Critical couplings of the tail 1/r³ with interior 5/2 − 3r²/2, from Birman–Schwinger traces

In the continuum in three dimensions, H = −∇² − g v(r) (ħ = 1, mass ½), with v(r) = 5/2 − 3r²/2 for r < 1 and v(r) = 1/r³ beyond. Bound states with ℓ = 0 appear at couplings g₁ < g₂ < …. Bound the first two from the sums Tₙ = Σⱼ gⱼ⁻ⁿ, then repeat for ℓ = 1 and for ℓ = 2.

Bounds are rounded outwards (lower ones down, upper ones up). Percentages come from the printed numbers.

At zero energy and r < 1 the radial function is f, with f″ + 2f′/r = −g v f and f(0) = 1, and for r > 1 the decaying radial function is h/r, with h″ = −g v h and h(∞) = 1. They match when the Jost function D(g) = f h + (f′h − f h′), at r = 1, vanishes. In f = Σ(−g)ⁿfₙ and h = Σ(−g)ⁿhₙ, each order multiplies by v and then turns r^p into r^(p+2)/((p + 2)(p + 3)) inside, and r^(−p) into r^(2−p)/((p − 2)(p − 1)) outside. With D = Σ(−g)ⁿdₙ:

f₁ = 5r²/12 − 3r⁴/40 and h₁ = 1/(2r), so at r = 1, f₁ = 41/120, f₁′ = 8/15, h₁′ = −1/2
d₁ = 7/8 + 1 = 15/8 = 1.875
f₂ = 5r⁴/96 − 13r⁶/672 + r⁸/640 and h₂ = 1/(12r²), so at r = 1, f₂ = 461/13440, f₂′ = 11/105, h₂′ = −1/6
d₂ = 89/640 + 73/120 + 1/4 = 383/384 ≈ 0.9973958
f₃ = 25r⁶/8064 − 85r⁸/48384 + 59r¹⁰/197120 − r¹²/66560 and h₃ = 1/(144r³), so at r = 1, f₃ = 32177/19768320, f₃′ = 15913/2162160, h₃′ = −1/48
d₃ = 2899/322560 + 233/2688 + 187/1440 + 1/36 = 81707/322560 ≈ 0.2533079
d₄ ≈ 0.03785665, d₅ ≈ 0.003734211, d₆ ≈ 0.0002615730

Decimals are shown rounded, and later steps use unrounded values. D is the determinant Π(1 − g/gⱼ) of a positive kernel, so T₁ = d₁, T₂ = d₁T₁ − 2d₂, and so on by Newton's identities:

T₂ = 225/64 − 383/192 = 73/48 ≈ 1.520833
T₃ = 365/128 − 1915/1024 + 81707/107520 = 5851/3360 ≈ 1.741369
T₄ = 5851/1792 − 27959/18432 + 81707/172032 − 234686447/1549836288 = 25084583/12108096 ≈ 2.071720
T₅ ≈ 2.480569, T₆ ≈ 2.973704

Positivity means Tₙ^(−1/n) < g₁ < Tₙ₋₁/Tₙ. By Bonferroni's inequalities, the first zero of D cut off at order n is a lower bound for odd n and an upper one for even n. A validated node count gives 0.83391659 < g₁ < 0.83391660, and brackets give each printed bound's relative error, from the middle of that interval.

n | Tₙ^(−1/n) | Tₙ₋₁/Tₙ | zero at order n
1 | 0.533 (36%) | none | 0.533 (36%)
2 | 0.810 (2.9%) | 1.233 (48%) | none
3 | 0.8311 (0.34%) | 0.874 (4.8%) | 0.811 (2.7%)
4 | 0.83352 (0.048%) | 0.8406 (0.80%) | 0.8362 (0.27%)
5 | 0.833853 (0.0076%) | 0.8352 (0.15%) | 0.83378 (0.016%)
6 | 0.833905 (0.0014%) | 0.83417 (0.030%) | 0.8339223 (0.00068%)

Four traces also define a 2×2 Ritz problem, (T₁ − gT₂)(T₃ − gT₄) = (T₂ − gT₃)², or g² − 10.44265g + 8.043398 = 0. Its roots G₁ ≈ 0.837396 and G₂ ≈ 9.6053 give g₁ ≤ 0.8374, 1.9 times closer than T₃/T₄, and g₂ ≤ 9.61. Taking G₂⁻⁴ ≈ 0.000117 out of T₄ raises that trace's bound from 0.833522 to g₁ ≥ 0.833534, which removes 3.0% of its error. Taking G₁⁻² ≈ 1.4261 out of T₂ gives g₂ ≥ 3.24, which is 20% below the node count's g₂ ≈ 4.0499.

For ℓ = 1, the divisors are (p + 2)(p + 5) and (p − 2)(p + 1), and D = f h + (f′h − f h′)/3:
f₁ = r²/4 − 3r⁴/56 and h₁ = 1/(4r), so at r = 1, f₁ = 11/56, f₁′ = 2/7, h₁′ = −1/4
d₁ = 7/24 + 1/3 = 5/8 = 0.625
f₂ = 5r⁴/224 − 19r⁶/2016 + 9r⁸/9856 and h₂ = 1/(40r²), so at r = 1, f₂ = 175/12672, f₂′ = 37/924, h₂′ = −1/20
d₂ = 73/2688 + 5/56 + 1/24 = 425/2688 ≈ 0.1581101
f₃ = 25r⁶/24192 − 115r⁸/177408 + 971r¹⁰/7687680 − 3r¹²/394240 and h₃ = 1/(720r³), so at r = 1, f₃ = 13945/27675648, f₃′ = 191/87360, h₃′ = −1/240
d₃ = 13121/10644480 + 2113/266112 + 71/6720 + 1/360 = 11413/506880 ≈ 0.02251618
d₄ ≈ 0.002085926
T₂ = 25/64 − 425/1344 = 25/336 ≈ 0.07440476
T₃ = 125/2688 − 2125/21504 + 11413/168960 = 563/36960 ≈ 0.01523268
T₄ = 563/59136 − 10625/903168 + 11413/811008 − 12931375/1549836288 = 42199/12108096 ≈ 0.003485189
Then g² − 38.30130g + 146.0543 = 0, so 4.115 ≤ g₁ ≤ 4.30 and, from T₃, 7.2 ≤ g₂ ≤ 34.1.

For ℓ = 2, the divisors are (p + 2)(p + 7) and (p − 2)(p + 3), and D = f h + (f′h − f h′)/5:
f₁ = 5r²/28 − r⁴/24 and h₁ = 1/(6r), so at r = 1, f₁ = 23/168, f₁′ = 4/21, h₁′ = −1/6
d₁ = 7/40 + 1/5 = 3/8 = 0.375
f₂ = 25r⁴/2016 − 125r⁶/22176 + r⁸/1664 and h₂ = 1/(84r²), so at r = 1, f₂ = 2831/384384, f₂′ = 53/2574, h₂′ = −1/42
d₂ = 463/40320 + 17/504 + 1/60 = 499/8064 ≈ 0.06187996
f₃ = 125r⁶/266112 − 725r⁸/2306304 + 1531r¹⁰/23063040 − r¹²/226304 and h₃ = 1/(2016r³), so at r = 1, f₃ = 511267/2352430080, f₃′ = 4481/4900896, h₃′ = −1/672
d₃ = 55379/138378240 + 37351/17297280 + 193/70560 + 1/1260 = 5897581/968647680 ≈ 0.006088469
d₄ ≈ 0.0004067485
T₂ = 9/64 − 499/4032 = 17/1008 ≈ 0.01686508
T₃ = 17/2688 − 499/21504 + 5897581/322882560 = 13973/10090080 ≈ 0.001384825
T₄ ≈ 0.0005193096 − 0.0010436104 + 0.0022831757 − 0.0016269939 ≈ 0.0001318810
Then g² − 85.17182g + 766.4717 = 0, so 9.33 ≤ g₁ ≤ 10.23 and, from T₃, 13.0 ≤ g₂ ≤ 75.0.

In these two cases node counts give g₁ ≈ 4.1473 and 9.5264, and g₂ ≈ 10.233 and 18.617, so g₂/g₁ goes from 4.86 to 2.47 and 1.95. Bargmann's 1/T₁ now falls short of g₁ by 61% and 72%, and T₂^(−1/2) by 12% and 19%. These intervals don't order the second ℓ = 0 level and the first ℓ = 2 level, which the node count puts at g ≈ 4.0499 and 9.5264.